An electron and two charges in a hard spheroid

Let r₁ and r₂ be the distances from z = −0.5 and z = 0.5 on the axis. An electron is kept to r₁ + r₂ < 2, with ψ = 0 on the boundary and H = −½∇² + 1/r₁ − 1/r₂, in effective atomic units. Enclose E, the lowest level with L_z = 2, in the 3D continuum.

Bounds are rounded outwards (lower ones down, upper ones up), as are the least and greatest ratios before they are added. Gaps come from the printed numbers.

Removing the wall and the repulsion gives E ≥ −1/18.

With ξ, η = (r₁ ± r₂) and ψ = (x + iy)² f(ξ)g(η), 2r₁r₂(H − ε)ψ/ψ = α(ξ) + β(η), where
  αf = (1 − ξ²)f″ − 6ξf′ − ½εξ²f,
  βg = (η² − 1)g″ + 6ηg′ + (½εη² − 2η)g.
For positive f and g that vanish at the wall, min α + min β ≥ 0 proves E ≥ ε, and max α + max β ≤ 0 proves E ≤ ε, since (H − ε)ψ/ψ then has one sign (Barta). Put ξ = 1 + t in f and η = 1 − 2t in g, with derivatives in t from now on. When a quotient's numerator and denominator are expanded in t^j(1 − t)^(n − j), it is a weighted mean of the ratios of their coefficients.

At ε = 19:
  αf = −(2t + t²)f″ − (6 + 6t)f′ − (9.5 + 19t + 9.5t²)f, and a finite α needs f″(1) = −4f′(1),
  f = (1 − t)(4 − 4t + t²) = 4 − 8t + 5t² − t³,
  α = (10 − 22t + 4.5t² + 19t³ − 9.5t⁴)/(4 − 4t + t²),
  with ratios 10/4 ≈ 2.500, 18/12 ≈ 1.500, −1.5/13 ≈ −0.115, 2/6 ≈ 0.333, 2/1 ≈ 2.000.
  βg = −(t − t²)g″ − (3 − 6t)g′ + (7.5 − 34t + 38t²)g,
  g = 2 + 4t − 5t² − 4t³ + 5t⁴ − t⁵,
  β = (3 + 26t − 107.5t² + 76t³ + 198.5t⁴ − 379.5t⁵ + 224t⁶ − 38t⁷)/(2 + 4t − 5t² − 4t³ + 5t⁴ − t⁵),
  with ratios 3/2 ≈ 1.500, 47/18 ≈ 2.611, 111.5/61 ≈ 1.828, 33.5/101 ≈ 0.332, 52.5/89 ≈ 0.590, 50/42 ≈ 1.190, 4/10 ≈ 0.400, 2.5/1 ≈ 2.500.
Since −0.12 + 0.33 > 0, E ≥ 19.

At ε = 23:
  αf = −(2t + t²)f″ − (6 + 6t)f′ − (11.5 + 23t + 11.5t²)f,
  f = (1 − t)(6 − t − 7t² + 5t³ − t⁴) = 6 − 7t − 6t² + 12t³ − 6t⁴ + t⁵,
  α = (−27 + 53.5t − 61.5t² + 19t³ + 27t⁴ − 34.5t⁵ + 11.5t⁶)/(6 − t − 7t² + 5t³ − t⁴),
  with ratios −27/6 ≈ −4.500, −108.5/35 ≈ −3.100, −199/78 ≈ −2.551, −232/87 ≈ −2.667, −155/52 ≈ −2.981, −64/16 ≈ −4.000, −12/2 ≈ −6.000.
  βg = −(t − t²)g″ − (3 − 6t)g′ + (9.5 − 42t + 46t²)g,
  g = 2 + 5t − 3t² − 11t³ + 10t⁴ − 2t⁵,
  β = (4 + 17.5t − 23.5t² − 252.5t³ + 849t⁴ − 1045t⁵ + 544t⁶ − 92t⁷)/(2 + 5t − 3t² − 11t³ + 10t⁴ − 2t⁵),
  with ratios 4/2 ≈ 2.000, 45.5/19 ≈ 2.395, 165.5/69 ≈ 2.399, 32.5/119 ≈ 0.273, 94/106 ≈ 0.887, 98.5/49 ≈ 2.010, 6.5/11 ≈ 0.591, 1.5/1 ≈ 1.500.
Since −2.55 + 2.40 < 0, E ≤ 23.

Polynomials fitted to flatten α and β do better, and are checked exactly. Numerical solutions guide the fits and each ε. The ranges are taken at ε ≈ E, and gaps are relative to the rise 21.3 above the free level for charge 1.
degree | range of α | range of β | lower | upper | relative gap | seconds
2 | 18 | 3.2 | 18 | 40 | 1.0 | 0.08
3 | 3.4 | 1.9 | 19 | 30 | 0.52 | 0.1
4 | 0.75 | 0.35 | 20.7 | 22.0 | 0.061 | 0.1
6 | 0.011 | 0.018 | 21.267 | 21.297 | 0.0014 | 0.1
8 | 9.9e-5 | 5.9e-4 | 21.28156 | 21.28226 | 3.3e-5 | 0.1
11 | 2.0e-8 | 2.0e-6 | 21.2819108 | 21.2819129 | 9.9e-8 | 0.1
15 | 1.2e-13 | 2.4e-10 | 21.28191188775 | 21.28191188801 | 1.2e-11 | 0.2
α and β approach the separation constants −1.281 and 1.281 (uncertified).

Scaling the wall and both foci together:
focus's z | lower | upper
0.35 | 43.489863 | 43.489864
0.45 | 26.286897 | 26.286898
0.5 | 21.281911 | 21.281912
0.7 | 10.831129 | 10.831130